A strict-correlation bound on the ground state of six electrons hopping on 8 sites of a diamond lattice

A finite lattice model has six spin-½ electrons, at most two per site. With coordinates in units of 1/√3, the sites are A (2,1,0), B (4,3,0), C (1,0,1), D (3,2,1), E (0,1,2), F (4,1,2), G (2,3,2), H (1,2,3). The Coulomb pair energy 36/r is rounded to w = 36, 22, 19, 16, 14, 13 at squared distances r² = 1, 8/3, 11/3, 16/3, 19/3, 8. A pair on one site has w = 50. With n_i counting the particles on site i, the Hamiltonian is Ĥ = T + W, where W is the total repulsion and T hops with amplitude −t = −5 along the bonds AC, AD, BD, CE, DF, DG, EH, GH. E₀ is its lowest eigenvalue.

Bounds are rounded outwards (lower ones down, upper ones up). Gaps come from the printed numbers.

The pair energies are
   A  B  C  D  E  F  G  H
A 50 22 36 36 22 22 22 19
B    50 14 36 13 22 22 14
C       50 22 36 19 19 22
D          50 19 36 36 22
E             50 16 22 36
F                50 22 19
G                   50 36
H                      50

Upper bounds. Without hopping, the best configuration (list of occupied sites) is BBCEFH, with repulsion 324, so E₀ ≤ 324. A trial vector from diagonalizing 3136 states of least |S_z| gives E₀ ≤ 305.66, with ⟨n⟩ = A 0.31, B 1.77, C 0.85, D 0.12, E 0.78, F 1.00, G 0.31, H 0.85 (rounding makes them total 5.99). Gaps are relative to the 18.34 that hopping gains.

Lower bounds. For any potential u, Ĥ = (T + Σ u_i n_i) + (W − Σ u_i n_i). The first part describes free fermions, and is at least the sum of its lowest filled levels, which are rounded down here. The second is classical, and is at least its minimum over the 784 configurations.
1. Take u = 0. The filled levels sum to −2·11.19 − 2·7.08 − 2·5.00 = −46.54. The classical minimum is 324, at BBCEFH. So E₀ ≥ 277.46 (gap 154%).
2. Take the mean field of the trial occupations, Σ_{j≠i} w_ij ⟨n_j⟩ + 25⟨n_i⟩, rounded and shifted: u = (26, 0, 14, 59, 18, 9, 26, 14). The filled levels sum to −2·0.46 + 2·7.67 + 2·8.53 = 31.48. The classical minimum is 383 − 164 = 219, at BCDDEH. So E₀ ≥ 250.48 (gap 301%).
3. Maximize over u, which is Kohn–Sham theory with the strictly correlated functional, and round: u = (5, 0, 5, 22, 4, 0, 5, 5). The filled levels sum to −2·4.65 − 2·2.20 + 2·0.00 = −13.70. The classical minimum is 329 − 19 = 310, at ABCEFG (tied with ABCFGH, ABEEFG, ABEFGH, BBCEFH and BCDEFH). So E₀ ≥ 296.30 (gap 51%).

Before u is rounded, mixtures of the free ground states and of the classical minima share one density, A 0.61, B 1.16, C 0.83, D 0.23, E 0.73, F 1.00, G 0.61, H 0.83 (uncertified). The gap of 9.36 has two sources: the trial vector lies 4.34 above step 3's sum of levels and 5.02 above its classical minimum. Eight of the vector's likeliest configurations are
configuration | repulsion W | Σu | W − Σu above its minimum | probability
BBCEFH | 324 | 14 | 0 | 0.252
ABBEFH | 326 | 14 | 2 | 0.103
BBCEFG | 326 | 14 | 2 | 0.103
BBCCFH | 329 | 15 | 4 | 0.064
BBCFHH | 329 | 15 | 4 | 0.064
BCDEFH | 346 | 36 | 0 | 0.037
ABBCFH | 331 | 15 | 6 | 0.033
BBCFGH | 331 | 15 | 6 | 0.033

Changing the hopping, with u optimized anew and each gap relative to that hopping's gain:
t | E₀ ≥, with u = 0 | E₀ ≥, best u | E₀ ≤ | gap
1 | 314.6 | 320.32 | 322.51 | 147%
2 | 305.3 | 315.55 | 319.35 | 82%
5 | 277.4 | 296.30 | 305.66 | 51%
8 | 249.5 | 273.63 | 287.88 | 39%
20 | 137.9 | 178.49 | 199.35 | 17%
80 | −420.1 | −362.30 | −343.61 | 2.8%